A lower bound worked in full for silabenzene (C₅H₆Si), (4e, 4o)

The model geometry is planar C2v, with these bond lengths in Å: C1–C2, C1–C5 1.39; C2–C3, C4–C5 1.38; Si–C3, Si–C4 1.80; C1–H1 1.08; C2–H2, C5–H6 1.08; C3–H3, C4–H5 1.08; Si–H4 1.45. Angles: C5–C1–C2 126°, C3–C2–C1 126°, H2–C2–C1 116°, H3–C3–C2 118°. H is the Coulomb Hamiltonian of 4 electrons in the 4 natural orbitals of a ¹A₁ CASSCF/6-31G solution, with 23 inner orbitals (13 a₁, 2 b₁, 8 b₂) kept full.

Orbitals (C2v labels; main atomic weights):
1 (a₂): π(C2–C3, C4–C5); C3/C4 2p 52%, C2/C5 2p 47%
2 (b₁): π(C1–C2, C1–C5); C1 2p 50%, C2/C5 2p 32%
3 (b₁): π*(C1–C2, C1–C5); C1 2p 44%, C2/C5 2p 33%
4 (a₂): π*(C2–C3, C4–C5); C2/C5 2p 53%, C3/C4 2p 45%

With E_pq = Σ_σ a†_pσ a_qσ, and leaving out the constant energy of the nuclei and inner orbitals, H = Σ h_pq E_pq + ½ Σ (pq|rs)(E_pq E_rs − δ_qr E_ps). The integrals below, rounded to whole millihartrees (mEh), define this finite model, whose lower bounds say nothing about the continuum. Those not related to them by permutation symmetry are zero.
h₁₁ = −1159, h₂₂ = −1190, h₃₃ = −898, h₄₄ = −884, h₁₄ = −71, h₂₃ = −81
(11|11) = 311, (22|22) = 353, (33|33) = 353, (44|44) = 319, (11|22) = 264, (11|33) = 268, (11|44) = 310, (22|33) = 347, (22|44) = 277, (33|44) = 280
(12|12) = 28, (13|13) = 43, (14|14) = 74, (23|23) = 88, (24|24) = 51, (34|34) = 34
(11|14) = 4, (11|23) = −11, (12|13) = −27, (12|24) = 30, (12|34) = −28, (13|24) = −43, (13|34) = 33, (14|22) = 50, (14|23) = 7, (14|33) = 48, (14|44) = 17, (22|23) = 74, (23|33) = 69, (23|44) = −9, (24|34) = −35

Enclose its lowest singlet energy E by a trial state and a certificate short enough to check.

Energy bounds are rounded outwards (lower ones down, upper ones up), and floors on eigenvalues and the certificate's constant are rounded down. Gaps come from the printed energies.

The determinant Φ with occupations |2200⟩ has E₀ = 2h₁₁ + 2h₂₂ + (11|11) + (22|22) + 4(11|22) − 2(12|12) = −3034. These orthogonal functions have its spin:
E₃₁E₄₂Φ, with squared norm 4 and coupling to Φ 4(13|24) − 2(14|23) = −186
E₃₂²Φ/2, with coupling to Φ (23|23) = 88, lies −2h₂₂ + 2h₃₃ − (22|22) + (33|33) − 4(11|22) + 4(11|33) + 2(12|12) − 2(13|13) = 570 above it
E₄₁²Φ/2, with coupling to Φ (14|14) = 74
E₄₂²Φ/2, with coupling to Φ (24|24) = 51
E₃₁²E₄₂²Φ/4, with coupling to Φ 0
On Φ and these, H − E₀ has the lower triangle [0; −186, 2524; 88, 42, 570; 74, 42, 0, 564; 51, −116, 34, 28, 670; 0, −186, 74, 88, 43, 1194]. The coefficients 1, 0.07, −0.15, −0.13, −0.05, 0.03 give E ≤ −3034 − 41.5292/1.0624 ≤ −3073.08. Full CI, which is numerically exact, gives E ≤ −3074.621, so the correlation energy E₀ − E is 40.621 mEh.

On 4 electrons, H is a sum over pairs of K = (h + h′)/3 + v, where h and h′ act on the pair's two electrons and v is their repulsion. A singlet has on average 3 singlet and 3 triplet pairs. Each costs at least K's lowest eigenvalue for its spin (the D condition). The normalized pair 11 has 2×(−1159)/3 + 311 = −461.7, and 12 has (−1159 − 1190)/3 + 264 ± 28. Here are K's blocks, as rounded lower triangles, each with a floor on its eigenvalues that was proved by exact elimination.
Singlet 11, 14, 22, 23, 33, 44: [−461.7; −27.8, −297.0; 28.0, 42.4, −440.3; −38.2, −71.0, 66.5, −261.0; 43.0, 46.7, 88.0, 59.4, −245.7; 74.0, −9.4, 51.0, −49.5, 34.0, −270.3] ≥ −523.7
Singlet 12, 13, 24, 34: [−491.0; −65.0, −374.7; 56.3, −21.0, −363.3; −36.0, 57.3, −71.0, −280.0] ≥ −531.8
Triplet 12, 13, 24, 34: [−547.0; −11.0, −460.7; 3.7, −35.0, −465.3; −50.0, 8.7, −1.0, −348.0] ≥ −559.7
Triplet 14, 23: [−445.0; 15.0, −437.0] ≥ −456.6
So E ≥ −3×531.8 − 3×559.7 = −3274.5, a gap of 492% of the correlation energy.

Holes give the Q condition. The full shell has the Fock elements F₁₁ = −1159 + 311 + 2×264 − 28 + 2×268 − 43 + 2×310 − 74 = 691, F₂₂ = −1190 + 353 + 2×264 − 28 + 2×347 − 88 + 2×277 − 51 = 772, F₃₃ = −898 + 353 + 2×268 − 43 + 2×347 − 88 + 2×280 − 34 = 1080, F₄₄ = −884 + 319 + 2×310 − 74 + 2×277 − 51 + 2×280 − 34 = 1010, F₁₄ = 83 and F₂₃ = 84, and the energy tr(h + F) = −578. Its 4 holes have −F for h and the same repulsion, and form 3 singlet and 3 triplet pairs.
Singlet 11, 14, 22, 23, 33, 44: [−149.7; −33.5, −183.0; 28.0, 42.4, −161.7; −38.2, −71.0, 65.1, −182.3; 43.0, 46.7, 88.0, 58.0, −367.0; 74.0, −15.1, 51.0, −49.5, 34.0, −354.3] ≥ −438.1
Singlet 12, 13, 24, 34: [−195.7; −66.0, −279.3; 52.3, −21.0, −266.0; −36.0, 53.3, −72.0, −382.7] ≥ −428.1
Triplet 12, 13, 24, 34: [−251.7; −12.0, −365.3; 7.7, −35.0, −368.0; −50.0, 12.7, −2.0, −450.7] ≥ −463.7
Triplet 14, 23: [−331.0; 15.0, −358.3] ≥ −365.0
So E ≥ −578 − 3×438.1 − 3×463.7 = −3283.4, a gap of 514%.

Subtracting squares first does better. Let γ_pq = ⟨E_pq⟩ and Γ_pq,rs = Σ_στ ⟨a†_pσ a†_qτ a_sτ a_rσ⟩ = Γ_qp,sr = Γ_rs,pq in a real state, so that ⟨H⟩ = Σ h_pq γ_pq + ½ Σ (pr|qs) Γ_pq,rs. ‖B‖² is ⟨B†B⟩ summed over any spin components, P†_pq = a†_p↑a†_q↓ + a†_q↑a†_p↓ (one term if p = q), and σ_pq = a†_p σ a_q with Pauli's matrices.
s₁ = ‖P†₁₁ + 0.35P†₂₂ + 0.19P†₄₄ + 0.09P†₃₃‖² = 1.1667 − γ₁₁ − 0.1225γ₂₂ − 0.0081γ₃₃ − 0.0361γ₄₄ + 0.5Γ₁₁,₁₁ + 0.06125Γ₂₂,₂₂ + 0.00405Γ₃₃,₃₃ + 0.01805Γ₄₄,₄₄ + 0.35Γ₁₁,₂₂ + 0.09Γ₁₁,₃₃ + 0.19Γ₁₁,₄₄ + 0.0315Γ₂₂,₃₃ + 0.0665Γ₂₂,₄₄ + 0.0171Γ₃₃,₄₄
s₂ = ‖σ₁₁ + 0.96σ₃₃ + 0.31σ₁₄‖² = 3γ₁₁ + 2.7648γ₃₃ + 0.2883γ₄₄ + 1.86γ₁₄ − 3Γ₁₁,₁₁ − 1.92Γ₁₃,₁₃ − 3.84Γ₁₃,₃₁ − 0.1922Γ₁₄,₁₄ − 0.0961Γ₁₄,₄₁ − 2.7648Γ₃₃,₃₃ − 1.86Γ₁₁,₁₄ − 1.1904Γ₁₃,₃₄ − 0.5952Γ₁₃,₄₃
s₃ = ‖P†₂₃ + 0.95P†₂₂ − 0.43P†₁₁ + 0.11P†₃₃‖² = 3.0995 − 0.1849γ₁₁ − 1.9025γ₂₂ − 1.0121γ₃₃ − 2.12γ₂₃ + 0.09245Γ₁₁,₁₁ + 0.45125Γ₂₂,₂₂ + Γ₂₃,₂₃ + Γ₂₃,₃₂ + 0.00605Γ₃₃,₃₃ − 0.4085Γ₁₁,₂₂ − 0.86Γ₁₁,₂₃ − 0.0473Γ₁₁,₃₃ + 1.9Γ₂₂,₂₃ + 0.1045Γ₂₂,₃₃ + 0.22Γ₂₃,₃₃
s₄ = ‖P†₁₂ + 0.69P†₂₄ − 0.57P†₁₃ − 0.1P†₃₄‖² = 3.622 − 1.3249γ₁₁ − 1.4761γ₂₂ − 0.3349γ₃₃ − 0.4861γ₄₄ − 1.494γ₁₄ + 1.278γ₂₃ + Γ₁₂,₁₂ + Γ₁₂,₂₁ + 0.3249Γ₁₃,₁₃ + 0.3249Γ₁₃,₃₁ + 0.4761Γ₂₄,₂₄ + 0.4761Γ₂₄,₄₂ + 0.01Γ₃₄,₃₄ + 0.01Γ₃₄,₄₃ − 1.14Γ₁₂,₁₃ + 1.38Γ₁₂,₂₄ − 1.14Γ₁₂,₃₁ − 0.2Γ₁₂,₃₄ + 1.38Γ₁₂,₄₂ − 0.2Γ₁₂,₄₃ − 0.7866Γ₁₃,₂₄ + 0.114Γ₁₃,₃₄ − 0.7866Γ₁₃,₄₂ + 0.114Γ₁₃,₄₃ − 0.138Γ₂₄,₃₄ − 0.138Γ₂₄,₄₃
s₅ = ‖P†₂₂ + 0.49P†₁₄ + 0.16P†₃₃ + 0.08P†₄₄‖² = 1.5122 − 0.2401γ₁₁ − γ₂₂ − 0.0256γ₃₃ − 0.2465γ₄₄ − 0.0784γ₁₄ + 0.2401Γ₁₄,₁₄ + 0.2401Γ₁₄,₄₁ + 0.5Γ₂₂,₂₂ + 0.0128Γ₃₃,₃₃ + 0.0032Γ₄₄,₄₄ + 0.98Γ₁₄,₂₂ + 0.1568Γ₁₄,₃₃ + 0.0784Γ₁₄,₄₄ + 0.16Γ₂₂,₃₃ + 0.08Γ₂₂,₄₄ + 0.0128Γ₃₃,₄₄
s₆ = ‖E₁₃ − 0.79E₂₄ − 0.25E₄₂ + 0.17E₃₁‖² = 0.0289γ₁₁ + 0.0625γ₂₂ + γ₃₃ + 0.6241γ₄₄ + 1.0289Γ₁₃,₃₁ + 0.6866Γ₂₄,₄₂ + 0.34Γ₁₁,₃₃ − 0.7686Γ₁₂,₃₄ − 1.665Γ₁₄,₃₂ + 0.395Γ₂₂,₄₄
s₇ = ‖E₁₄ + 0.88E₂₃ + 0.22E₄₁ + 0.21E₃₂‖² = 0.0484γ₁₁ + 0.0441γ₂₂ + 0.7744γ₃₃ + γ₄₄ + 1.0484Γ₁₄,₄₁ + 0.8185Γ₂₃,₃₂ + 0.44Γ₁₁,₄₄ + 0.8072Γ₁₂,₄₃ + 1.8524Γ₁₃,₄₂ + 0.3696Γ₂₂,₃₃
s₈ = ‖−0.5E₁₁ − 0.47E₄₄ + 1‖² = 1 − 0.75γ₁₁ − 0.7191γ₄₄ + 0.25Γ₁₁,₁₁ + 0.47Γ₁₄,₁₄ + 0.2209Γ₄₄,₄₄
s₉ = ‖σ₂₃ − 0.59σ₁₄ − 0.21σ₃₂ + 0.18σ₄₁‖² = 0.0972γ₁₁ + 0.1323γ₂₂ + 3γ₃₃ + 1.0443γ₄₄ − 0.761Γ₁₄,₁₄ − 0.3805Γ₁₄,₄₁ − 2.0882Γ₂₃,₂₃ − 1.0441Γ₂₃,₃₂ + 0.6372Γ₁₁,₄₄ − 1.2156Γ₁₂,₃₄ − 0.6078Γ₁₂,₄₃ + 2.5112Γ₁₃,₂₄ + 1.2556Γ₁₃,₄₂ + 1.26Γ₂₂,₃₃

In ⟨H⟩ − 133.2s₁ − 14.3s₂ − 54s₃ − 41s₄ − 51s₅ − 64s₆ − 49s₇ − 123.2s₈ − 14.4s₉, these coefficients change:
constant: −1.1667×133.2 − 3.0995×54 − 3.622×41 − 1.5122×51 − 123.2 ≥ −671.61
γ₁₁: −1159 + 133.2 − 3×14.3 + 0.1849×54 + 1.3249×41 + 0.2401×51 − 0.0289×64 − 0.0484×49 + 0.75×123.2 − 0.0972×14.4 ≈ −905.37
γ₂₂: −1190 + 0.1225×133.2 + 1.9025×54 + 1.4761×41 + 51 − 0.0625×64 − 0.0441×49 − 0.1323×14.4 ≈ −967.49
γ₃₃: −898 + 0.0081×133.2 − 2.7648×14.3 + 1.0121×54 + 0.3349×41 + 0.0256×51 − 64 − 0.7744×49 − 3×14.4 ≈ −1011.91
γ₄₄: −884 + 0.0361×133.2 − 0.2883×14.3 + 0.4861×41 + 0.2465×51 − 0.6241×64 − 49 + 0.7191×123.2 − 1.0443×14.4 ≈ −866.2
γ₁₄: −142 − 1.86×14.3 + 1.494×41 + 0.0784×51 ≈ −103.35
γ₂₃: −162 + 2.12×54 − 1.278×41 ≈ −99.92
Γ₁₁,₁₁: 155.5 − 0.5×133.2 + 3×14.3 − 0.09245×54 − 0.25×123.2 ≈ 96.01
Γ₁₂,₁₂: 264 − 41 = 223
Γ₁₂,₂₁: 28 − 41 = −13
Γ₁₃,₁₃: 268 + 1.92×14.3 − 0.3249×41 ≈ 282.14
Γ₁₃,₃₁: 43 + 3.84×14.3 − 0.3249×41 − 1.0289×64 ≈ 18.74
Γ₁₄,₁₄: 310 + 0.1922×14.3 − 0.2401×51 − 0.47×123.2 + 0.761×14.4 ≈ 253.56
Γ₁₄,₄₁: 74 + 0.0961×14.3 − 0.2401×51 − 1.0484×49 + 0.3805×14.4 ≈ 17.24
Γ₂₂,₂₂: 176.5 − 0.06125×133.2 − 0.45125×54 − 0.5×51 ≈ 118.47
Γ₂₃,₂₃: 347 − 54 + 2.0882×14.4 ≈ 323.07
Γ₂₃,₃₂: 88 − 54 − 0.8185×49 + 1.0441×14.4 ≈ 8.93
Γ₂₄,₂₄: 277 − 0.4761×41 ≈ 257.48
Γ₂₄,₄₂: 51 − 0.4761×41 − 0.6866×64 ≈ −12.46
Γ₃₃,₃₃: 176.5 − 0.00405×133.2 + 2.7648×14.3 − 0.00605×54 − 0.0128×51 ≈ 214.52
Γ₃₄,₃₄: 280 − 0.01×41 = 279.59
Γ₃₄,₄₃: 34 − 0.01×41 = 33.59
Γ₄₄,₄₄: 159.5 − 0.01805×133.2 − 0.0032×51 − 0.2209×123.2 ≈ 129.72
Γ₁₁,₁₄: 8 + 1.86×14.3 ≈ 34.6
Γ₁₁,₂₂: 28 − 0.35×133.2 + 0.4085×54 ≈ 3.44
Γ₁₁,₂₃: −54 + 0.86×54 = −7.56
Γ₁₁,₃₃: 43 − 0.09×133.2 + 0.0473×54 − 0.34×64 ≈ 11.81
Γ₁₁,₄₄: 74 − 0.19×133.2 − 0.44×49 − 0.6372×14.4 ≈ 17.96
Γ₁₂,₁₃: −22 + 1.14×41 = 24.74
Γ₁₂,₂₄: 60 − 1.38×41 = 3.42
Γ₁₂,₃₁: −54 + 1.14×41 = −7.26
Γ₁₂,₃₄: −86 + 0.2×41 + 0.7686×64 + 1.2156×14.4 ≈ −11.1
Γ₁₂,₄₂: 100 − 1.38×41 = 43.42
Γ₁₂,₄₃: 14 + 0.2×41 − 0.8072×49 + 0.6078×14.4 ≈ −8.6
Γ₁₃,₂₄: −56 + 0.7866×41 − 2.5112×14.4 ≈ −59.91
Γ₁₃,₃₄: 66 + 1.1904×14.3 − 0.114×41 ≈ 78.35
Γ₁₃,₄₂: 14 + 0.7866×41 − 1.8524×49 − 1.2556×14.4 ≈ −62.6
Γ₁₃,₄₃: 96 + 0.5952×14.3 − 0.114×41 ≈ 99.84
Γ₁₄,₂₂: 60 − 0.98×51 = 10.02
Γ₁₄,₃₂: −86 + 1.665×64 = 20.56
Γ₁₄,₃₃: 66 − 0.1568×51 ≈ 58
Γ₁₄,₄₄: 34 − 0.0784×51 ≈ 30
Γ₂₂,₂₃: 148 − 1.9×54 = 45.4
Γ₂₂,₃₃: 88 − 0.0315×133.2 − 0.1045×54 − 0.16×51 − 0.3696×49 − 1.26×14.4 ≈ 33.75
Γ₂₂,₄₄: 51 − 0.0665×133.2 − 0.08×51 − 0.395×64 ≈ 12.78
Γ₂₃,₃₃: 138 − 0.22×54 = 126.12
Γ₂₄,₃₄: −18 + 0.138×41 ≈ −12.34
Γ₂₄,₄₃: −70 + 0.138×41 ≈ −64.34
Γ₃₃,₄₄: 34 − 0.0171×133.2 − 0.0128×51 ≈ 31.07
Sharing each, unrounded, among its equal moments gives new integrals, and a new K.
Singlet 11, 14, 22, 23, 33, 44: [−411.56; 0.11, −319.73; 3.44, 7.09, −408.05; −5.35, −17.72, 8.55, −327.80; 11.81, 41.01, 33.75, 65.63, −245.57; 17.96, −3.14, 12.78, −49.50, 31.07, −318.03] ≥ −415.28
Singlet 12, 13, 24, 34: [−414.29; −7.91, −338.22; 6.20, −61.25, −366.21; −9.85, 71.87, −55.00, −312.86] ≥ −415.29
Triplet 12, 13, 24, 34: [−388.29; −0.65, −375.70; −2.78, 1.34, −341.29; −1.25, 6.48, 9.35, −380.04] ≥ −388.53
Triplet 14, 23: [−354.20; −38.28, −345.66] ≥ −388.45
So E ≥ −671.61 − 3×415.29 − 3×388.53 = −3083.07, a gap of 21%, and with the short trial state −3083.07 ≤ E ≤ −3073.08.

What each square buys, with the weights optimized afresh each time:
square | E ≥ with those up to it | E ≥ with all but it
s₁ | −3233.9 | −3167.0
s₂ | −3213.9 | −3120.0
s₃ | −3205.9 | −3140.4
s₄ | −3183.7 | −3148.1
s₅ | −3154.2 | −3107.3
s₆ | −3131.7 | −3136.4
s₇ | −3095.4 | −3124.3
s₈ | −3091.5 | −3092.6
s₉ | −3082.7 | −3091.5

A semidefinite program over all squares of aa, a†a† and a†a (DQG) certifies −3076.474 (a gap of 4.6%, in 0.02 s). Adding T1 and T2′, the sums of two squares of cubic operators whose three-electron terms cancel, gives −3074.626 (a gap of 0.012%, in 0.06 s).